The spin of seven strongly repelling electrons on an eight-dot piece of the triangular lattice

The dots, with one orbital each, lie on a triangular grid:

 1   2   3
   4   5   6
 7       8

The 12 nearest-neighbour bonds are 1–2–3, 4–5–6, 1–4, 2–4, 2–5, 3–5, 3–6, 4–7, 5–8 and 6–8. The Hamiltonian is H = −t Σ hᵢⱼ + U Σ nᵢ↑nᵢ↓, where hᵢⱼ = Σσ (c†ᵢσ cⱼσ + h.c.) hops along a bond. Here t = 1, so energies are in units of t.

This finite Hubbard model holds seven electrons, and E(S) is its lowest energy with total spin S. Which spin does the ground state have at large U, and from which U on can that be proved?

Each U that suffices for the proof is rounded up, as are bounds marked ≤. Ratios come from the printed numbers.

The one-electron levels are −3.43410, −1.71284, −0.48724, 0, 0.65121, 1.20636, 1.77661 and 2. The fully polarized state fills the lowest seven, for an energy of −2.0000 at any U. There is one hole, and the product of the matrix elements −t is negative around the loop through dots 1, 2 and 4, so Nagaoka's sign condition fails. Let T be the hopping, P project on states with no doubly occupied dot, and Q = 1 − P. At U = ∞ only PTP is left.

S | multiplets in P | in Q | lowest of T | lowest of PTP
1/2 | 112 | 2240 | −11.2684 | −2.94949
3/2 | 112 | 1232 | −10.1299 | −2.91474
5/2 | 48 | 168 | −7.2107 | −2.73682
7/2 | 8 | 0 | −2.0000 | −2.00000

The doublet wins at U = ∞, and since that state feels no repulsion, its energy E* ≈ −2.94949 is an upper bound at every U. For another spin, let γ be the height of PTP above E*, and κ the depth of T below E*, so that Q(H − E*)Q ≥ U − κ. With B = QTP, the Schur complement shows that this spin lies above E* once U > κ + ‖B(PTP − E*)⁻¹B†‖, and more crudely once U > κ + ‖B‖²/γ. For S = 3/2 the crude value is about 7.1804 + 22.71/0.03475. Keeping all of QHQ gives the exact U at which the spin passes E*. Each value is rounded up and verified (1.8 s in all), and covers every larger U. S = 7/2 has no states in Q, and stays above E*.

S | κ | γ | ‖B‖² | U that suffices: crude | with the resolvent | with all of QHQ
3/2 | 7.1804 | 0.03475 | 22.71 | 661 | 634 | 626
5/2 | 4.2612 | 0.21267 | 15.48 | 77.1 | 75 | 69.5

So the ground state is a doublet for every U ≥ 626. The crude test asks for 1.06 times that, and the resolvent for 1.01 times. The doublet's own energy is lower at finite U, and an upper bound found at one U holds for all smaller U. Using it in place of E* extends the proof a step at a time.

from U | E(1/2) ≤ | first other spin to reach it | proved down to U
626 | −2.9866 | 3/2 | 303
303 | −3.0263 | 3/2 | 195
195 | −3.0689 | 3/2 | 141
141 | −3.1147 | 3/2 | 109
109 | −3.1631 | 3/2 | 87
87 | −3.2171 | 3/2 | 71.3
71.3 | −3.2759 | 3/2 | 59.6
59.6 | −3.3396 | 3/2 | 50.5

Together these prove S = 1/2 for all U ≥ 50.5, where we stop. Uncertified values of E(S) − E*, for the spins that depend on U, are:

U | S = 1/2 | S = 3/2 | S = 5/2
10 | −2.121 | −1.900 | −1.090
20 | −1.134 | −1.003 | −0.493
50 | −0.465 | −0.394 | −0.081
100 | −0.233 | −0.181 | 0.064
200 | −0.116 | −0.074 | 0.138
500 | −0.047 | −0.009 | 0.183
1000 | −0.023 | 0.013 | 0.198

Other electron numbers N < 8 go the same way. Near ties at U = ∞ are left undecided.

N | E* | other S | κ | γ | ‖B‖² | U with the resolvent | with all of QHQ
2 | −5.6612 (S = 0) | 1 | −0.5143 | 0.5143 | 0.00 | 0 | 0
3 | −6.4887 (S = 1/2) | 3/2 | −0.8545 | 0.8545 | 0.00 | 0 | 0
4 | −6.7451 (S = 0) | 1 | 2.3232 | 0.1633 | 16.55 | 75.9 | 69.6
4 | the same | 2 | −1.1109 | 1.1109 | 0.00 | 0 | 0
5 | −6.2051 (S = 1/2) | 3/2 | 2.8632 | 0.2560 | 16.62 | 60 | 54.2
5 | the same | 5/2 | −1.2221 | 1.2221 | 0.00 | 0 | 0
6 | −4.983 (S = 0 or 1, within 0.01) | – | – | – | – | – | –